A lower bound worked in full for HOSi⁻, (4e, 4o)

The model geometry is Cs, with these bond lengths in Å: Si–O 1.77; O–H 0.96. Angle: H–O–Si 104°. H is the Coulomb Hamiltonian of 4 electrons in the 4 natural orbitals of a ¹A′ CASSCF/def2-SVP solution, with 10 inner orbitals (8 a′, 2 a″) kept full.

Orbitals (Cs labels; main atomic weights):
1 (a′): σ(Si–O); O 2p 68%, Si 3p 19%
2 (a′): Si 3p
3 (a″): Si 3pπ
4 (a′): σ*(Si–O); Si 3p 46%, O 2p 11%, non-valence 30%

With E_pq = Σ_σ a†_pσ a_qσ, and leaving out the constant energy of the nuclei and inner orbitals, H = Σ h_pq E_pq + ½ Σ (pq|rs)(E_pq E_rs − δ_qr E_ps). The integrals below, rounded to whole millihartrees (mEh), define this finite model, whose lower bounds say nothing about the continuum. Those not related to them by permutation symmetry are zero.
h₁₁ = −1760, h₂₂ = −861, h₃₃ = −863, h₄₄ = −724, h₁₂ = −12, h₁₄ = −170, h₂₄ = −16
(11|11) = 741, (22|22) = 336, (33|33) = 334, (44|44) = 657, (11|22) = 285, (11|33) = 293, (11|44) = 673, (22|33) = 297, (22|44) = 306, (33|44) = 312
(12|12) = 5, (13|13) = 5, (14|14) = 185, (23|23) = 19, (24|24) = 11, (34|34) = 10
(11|12) = 14, (11|14) = 200, (11|24) = 13, (12|14) = 10, (12|22) = −3, (12|24) = −4, (12|33) = −1, (12|44) = 11, (13|23) = −1, (13|34) = −3, (14|22) = −20, (14|24) = 7, (14|33) = −14, (14|44) = 168, (22|24) = −1, (24|44) = 11

Enclose its lowest singlet energy E by a trial state and a certificate short enough to check.

Energy bounds are rounded outwards (lower ones down, upper ones up), and floors on eigenvalues and the certificate's constant are rounded down. Gaps come from the printed energies.

The determinant Φ with occupations |2200⟩ has E₀ = 2h₁₁ + 2h₂₂ + (11|11) + (22|22) + 4(11|22) − 2(12|12) = −3035. These orthogonal functions have its spin:
E₄₁²Φ/2, with coupling to Φ (14|14) = 185, lies −2h₁₁ + 2h₄₄ − (11|11) + (44|44) − 4(11|22) + 4(22|44) + 2(12|12) − 2(24|24) = 2060 above it
E₃₂²Φ/2, with coupling to Φ (23|23) = 19, lies −2h₂₂ + 2h₃₃ − (22|22) + (33|33) − 4(11|22) + 4(11|33) + 2(12|12) − 2(13|13) = 26 above it
E₃₁²E₄₂²Φ/4, with coupling to Φ 0
On Φ and these, H − E₀ has the lower triangle [0; 185, 2060; 19, 0, 26; 0, 19, 185, 2080]. The coefficients 1, −0.09, −0.53, 0.05 give E ≤ −3035 − 34.2266/1.2915 ≤ −3061.50. Full CI, which is numerically exact, gives E ≤ −3061.633, so the correlation energy E₀ − E is 26.633 mEh.

On 4 electrons, H is a sum over pairs of K = (h + h′)/3 + v, where h and h′ act on the pair's two electrons and v is their repulsion. A singlet has on average 3 singlet and 3 triplet pairs. Each costs at least K's lowest eigenvalue for its spin (the D condition). The normalized pair 11 has 2×(−1760)/3 + 741 = −432.3, and 12 has (−1760 − 861)/3 + 285 ± 5. Here are K's blocks, as rounded lower triangles, each with a floor on its eigenvalues that was proved by exact elimination.
Singlet 11, 12, 14, 22, 24, 33, 44: [−432.3; 14.1, −583.7; 202.7, 17.7, 30.0; 5.0, −9.9, −5.7, −238.0; 14.1, −80.7, 14.0, −9.0, −211.3; 5.0, −1.4, −4.2, 19.0, 0, −241.3; 185.0, 9.9, 157.4, 11.0, 8.0, 10.0, 174.3] ≥ −602.6
Singlet 13, 23, 34: [−576.3; −6.0, −258.7; −73.7, −5.3, −207.0] ≥ −590.7
Triplet 12, 14, 24: [−593.7; −2.3, −340.0; 72.7, 0, −233.3] ≥ −607.9
Triplet 13, 23, 34: [−586.3; −4.0, −296.7; 67.7, 5.3, −227.0] ≥ −598.8
So E ≥ −3×602.6 − 3×607.9 = −3631.5, a gap of 2140% of the correlation energy.

Holes give the Q condition. The full shell has the Fock elements F₁₁ = −1760 + 741 + 2×285 − 5 + 2×293 − 5 + 2×673 − 185 = 1288, F₂₂ = −861 + 336 + 2×285 − 5 + 2×297 − 19 + 2×306 − 11 = 1216, F₃₃ = −863 + 334 + 2×293 − 5 + 2×297 − 19 + 2×312 − 10 = 1241, F₄₄ = −724 + 657 + 2×673 − 185 + 2×306 − 11 + 2×312 − 10 = 2309, F₁₂ = 13, F₁₄ = 137 and F₂₄ = 10, and the energy tr(h + F) = 1846. Its 4 holes have −F for h and the same repulsion, and form 3 singlet and 3 triplet pairs.
Singlet 11, 12, 14, 22, 24, 33, 44: [−117.7; 13.7, −544.7; 218.3, 19.7, −341.0; 5.0, −10.4, −5.7, −474.7; 14.1, −69.7, 13.7, −6.1, −858.0; 5.0, −1.4, −4.2, 19.0, 0, −493.3; 185.0, 9.9, 173.0, 11.0, 10.8, 10.0, −882.3] ≥ −952.4
Singlet 13, 23, 34: [−545.0; −6.3, −503.0; −62.7, −3.3, −861.3] ≥ −873.4
Triplet 12, 14, 24: [−554.7; −0.3, −711.0; 61.7, −0.3, −880.0] ≥ −891.4
Triplet 13, 23, 34: [−555.0; −4.3, −541.0; 56.7, 3.3, −881.3] ≥ −891.0
So E ≥ 1846 − 3×952.4 − 3×891.4 = −3685.4, a gap of 2342%.

Subtracting squares first does better. Let γ_pq = ⟨E_pq⟩ and Γ_pq,rs = Σ_στ ⟨a†_pσ a†_qτ a_sτ a_rσ⟩ = Γ_qp,sr = Γ_rs,pq in a real state, so that ⟨H⟩ = Σ h_pq γ_pq + ½ Σ (pr|qs) Γ_pq,rs. ‖B‖² is ⟨B†B⟩ summed over any spin components, P†_pq = a†_p↑a†_q↓ + a†_q↑a†_p↓ (one term if p = q), T†_pq creates a normalized triplet pair, and σ_pq = a†_p σ a_q with Pauli's matrices.
s₁ = ‖P†₁₁ + 0.53P†₁₄ + 0.1P†₄₄‖² = 1.5718 − 1.2809γ₁₁ − 0.2909γ₄₄ − 1.166γ₁₄ + 0.5Γ₁₁,₁₁ + 0.2809Γ₁₄,₁₄ + 0.2809Γ₁₄,₄₁ + 0.005Γ₄₄,₄₄ + 1.06Γ₁₁,₁₄ + 0.1Γ₁₁,₄₄ + 0.106Γ₁₄,₄₄
s₂ = ‖T†₁₄ + 0.04T†₁₂‖² = 3.0048 − 1.5024γ₁₁ − 0.0024γ₂₂ − 1.5γ₄₄ − 0.12γ₂₄ + 0.0008Γ₁₂,₁₂ − 0.0008Γ₁₂,₂₁ + 0.5Γ₁₄,₁₄ − 0.5Γ₁₄,₄₁ + 0.04Γ₁₂,₁₄ − 0.04Γ₁₂,₄₁
s₃ = ‖σ₁₂ − 0.28σ₁₁‖² = 0.2352γ₁₁ + 3γ₂₂ − 1.68γ₁₂ − 0.2352Γ₁₁,₁₁ − 2Γ₁₂,₁₂ − Γ₁₂,₂₁ + 1.68Γ₁₁,₁₂
s₄ = ‖σ₁₃ + 0.12σ₂₃ − 0.04σ₃₂‖² = 0.0048γ₂₂ + 3.0432γ₃₃ − 2Γ₁₃,₁₃ − Γ₁₃,₃₁ − 0.032Γ₂₃,₂₃ − 0.016Γ₂₃,₃₂ + 0.24Γ₁₂,₃₃ − 0.48Γ₁₃,₂₃ − 0.24Γ₁₃,₃₂ + 0.0288Γ₂₂,₃₃
s₅ = ‖σ₁₄ − 0.1σ₄₁ + 0.02σ₂₂ + 0.01σ₃₃‖² = 0.03γ₁₁ + 0.0012γ₂₂ + 0.0003γ₃₃ + 3γ₄₄ − 2.02Γ₁₄,₁₄ − 1.01Γ₁₄,₄₁ − 0.0012Γ₂₂,₂₂ − 0.0004Γ₂₃,₂₃ − 0.0008Γ₂₃,₃₂ − 0.0003Γ₃₃,₃₃ + 0.6Γ₁₁,₄₄ − 0.072Γ₁₂,₂₄ − 0.036Γ₁₂,₄₂ − 0.036Γ₁₃,₃₄ − 0.018Γ₁₃,₄₃
s₆ = ‖P†₂₂ + 0.51P†₃₃ − 0.18P†₁₂‖² = 1.3249 − 0.0324γ₁₁ − 1.0324γ₂₂ − 0.2601γ₃₃ + 0.36γ₁₂ + 0.0324Γ₁₂,₁₂ + 0.0324Γ₁₂,₂₁ + 0.5Γ₂₂,₂₂ + 0.13005Γ₃₃,₃₃ − 0.36Γ₁₂,₂₂ − 0.1836Γ₁₂,₃₃ + 0.51Γ₂₂,₃₃
s₇ = ‖E₁₄ + 0.1E₄₁ + 0.04E₂₁ + 0.02E₃₃‖² = 0.0116γ₁₁ + 0.0004γ₃₃ + γ₄₄ + 0.0016Γ₁₂,₂₁ + 1.01Γ₁₄,₄₁ + 0.0004Γ₃₃,₃₃ + 0.08Γ₁₁,₂₄ + 0.2Γ₁₁,₄₄ + 0.008Γ₁₂,₄₁ + 0.0016Γ₁₃,₂₃ + 0.044Γ₁₃,₄₃
s₈ = ‖P†₁₁ + 0.25P†₂₂ + 0.24P†₃₃‖² = 1.1201 − γ₁₁ − 0.0625γ₂₂ − 0.0576γ₃₃ + 0.5Γ₁₁,₁₁ + 0.03125Γ₂₂,₂₂ + 0.0288Γ₃₃,₃₃ + 0.25Γ₁₁,₂₂ + 0.24Γ₁₁,₃₃ + 0.06Γ₂₂,₃₃
s₉ = ‖P†₁₄ + 0.2P†₁₂‖² = 2.08 − 1.04γ₁₁ − 0.04γ₂₂ − γ₄₄ − 0.4γ₂₄ + 0.04Γ₁₂,₁₂ + 0.04Γ₁₂,₂₁ + Γ₁₄,₁₄ + Γ₁₄,₄₁ + 0.4Γ₁₂,₁₄ + 0.4Γ₁₂,₄₁
s₁₀ = ‖σ₁₁ + 0.28σ₁₂‖² = 3γ₁₁ + 0.2352γ₂₂ + 1.68γ₁₂ − 3Γ₁₁,₁₁ − 0.1568Γ₁₂,₁₂ − 0.0784Γ₁₂,₂₁ − 1.68Γ₁₁,₁₂

In ⟨H⟩ − 382s₁ − 184.5s₂ − 15.4s₃ − 13s₄ − 124s₅ − 25s₆ − 221s₇ − 16s₈ − 37.9s₉ − 1.2s₁₀, these coefficients change:
constant: −1.5718×382 − 3.0048×184.5 − 1.3249×25 − 1.1201×16 − 2.08×37.9 ≥ −1284.69
γ₁₁: −1760 + 1.2809×382 + 1.5024×184.5 − 0.2352×15.4 − 0.03×124 + 0.0324×25 − 0.0116×221 + 16 + 1.04×37.9 − 3×1.2 ≈ −950.78
γ₂₂: −861 + 0.0024×184.5 − 3×15.4 − 0.0048×13 − 0.0012×124 + 1.0324×25 + 0.0625×16 + 0.04×37.9 − 0.2352×1.2 ≈ −878.92
γ₃₃: −863 − 3.0432×13 − 0.0003×124 + 0.2601×25 − 0.0004×221 + 0.0576×16 ≈ −895.26
γ₄₄: −724 + 0.2909×382 + 1.5×184.5 − 3×124 − 221 + 37.9 ≈ −891.23
γ₁₂: −24 + 1.68×15.4 − 0.36×25 − 1.68×1.2 ≈ −9.14
γ₁₄: −340 + 1.166×382 ≈ 105.41
γ₂₄: −32 + 0.12×184.5 + 0.4×37.9 = 5.3
Γ₁₁,₁₁: 370.5 − 0.5×382 + 0.2352×15.4 − 0.5×16 + 3×1.2 ≈ 178.72
Γ₁₂,₁₂: 285 − 0.0008×184.5 + 2×15.4 − 0.0324×25 − 0.04×37.9 + 0.1568×1.2 ≈ 313.51
Γ₁₂,₂₁: 5 + 0.0008×184.5 + 15.4 − 0.0324×25 − 0.0016×221 − 0.04×37.9 + 0.0784×1.2 ≈ 17.96
Γ₁₃,₁₃: 293 + 2×13 = 319
Γ₁₃,₃₁: 5 + 13 = 18
Γ₁₄,₁₄: 673 − 0.2809×382 − 0.5×184.5 + 2.02×124 − 37.9 ≈ 686.03
Γ₁₄,₄₁: 185 − 0.2809×382 + 0.5×184.5 + 1.01×124 − 1.01×221 − 37.9 ≈ 34.08
Γ₂₂,₂₂: 168 + 0.0012×124 − 0.5×25 − 0.03125×16 ≈ 155.15
Γ₂₃,₂₃: 297 + 0.032×13 + 0.0004×124 ≈ 297.47
Γ₂₃,₃₂: 19 + 0.016×13 + 0.0008×124 ≈ 19.31
Γ₃₃,₃₃: 167 + 0.0003×124 − 0.13005×25 − 0.0004×221 − 0.0288×16 ≈ 163.24
Γ₄₄,₄₄: 328.5 − 0.005×382 = 326.59
Γ₁₁,₁₂: 28 − 1.68×15.4 + 1.68×1.2 ≈ 4.14
Γ₁₁,₁₄: 400 − 1.06×382 = −4.92
Γ₁₁,₂₂: 5 − 0.25×16 = 1
Γ₁₁,₂₄: 20 − 0.08×221 = 2.32
Γ₁₁,₃₃: 5 − 0.24×16 = 1.16
Γ₁₁,₄₄: 185 − 0.1×382 − 0.6×124 − 0.2×221 = 28.2
Γ₁₂,₁₄: 26 − 0.04×184.5 − 0.4×37.9 = 3.46
Γ₁₂,₂₂: −6 + 0.36×25 = 3
Γ₁₂,₂₄: −8 + 0.072×124 ≈ 0.93
Γ₁₂,₃₃: −2 − 0.24×13 + 0.1836×25 = −0.53
Γ₁₂,₄₁: 20 + 0.04×184.5 − 0.008×221 − 0.4×37.9 ≈ 10.45
Γ₁₂,₄₂: −40 + 0.036×124 ≈ −35.54
Γ₁₃,₂₃: −2 + 0.48×13 − 0.0016×221 ≈ 3.89
Γ₁₃,₃₂: −2 + 0.24×13 = 1.12
Γ₁₃,₃₄: −6 + 0.036×124 ≈ −1.54
Γ₁₃,₄₃: −28 + 0.018×124 − 0.044×221 ≈ −35.49
Γ₁₄,₄₄: 336 − 0.106×382 ≈ 295.51
Γ₂₂,₃₃: 19 − 0.0288×13 − 0.51×25 − 0.06×16 ≈ 4.92
Sharing each, unrounded, among its equal moments gives new integrals, and a new K.
Singlet 11, 12, 14, 22, 24, 33, 44: [−276.41; 0.77, −278.43; 21.37, 7.84, 106.10; 1.00, −0.03, −5.66, −275.65; 1.64, 0.26, 16.48, −0.16, −273.05; 1.16, −0.37, −4.24, 4.92, 0, −270.37; 28.20, 9.90, 233.80, 11.00, 16.81, 10.00, 59.03] ≥ −278.85
Singlet 13, 23, 34: [−278.35; 0.98, −274.62; −0.95, 0.88, −273.50] ≥ −278.84
Triplet 12, 14, 24: [−314.35; −2.61, 37.95; 0.66, 2.48, −295.05] ≥ −314.40
Triplet 13, 23, 34: [−314.35; −0.14, −313.24; −0.59, −0.88, −293.50] ≥ −314.40
So E ≥ −1284.69 − 3×278.85 − 3×314.40 = −3064.44, a gap of 11%, and with the short trial state −3064.44 ≤ E ≤ −3061.50.

What each square buys, with the weights optimized afresh each time:
square | E ≥ with those up to it | E ≥ with all but it
s₁ | −3396 | −3332
s₂ | −3165.3 | −3090.7
s₃ | −3119.0 | −3140.5
s₄ | −3094.3 | −3098.9
s₅ | −3083.6 | −3076.4
s₆ | −3075.0 | −3074.1
s₇ | −3070.2 | −3069.4
s₈ | −3065.9 | −3069.0
s₉ | −3065.4 | −3065.9
s₁₀ | −3064.4 | −3065.4

A semidefinite program over all squares of aa, a†a† and a†a (DQG) certifies −3061.710 (a gap of 0.29%, in 0.02 s). Adding T1 and T2′, the sums of two squares of cubic operators whose three-electron terms cancel, gives −3061.634 (exact but for rounding).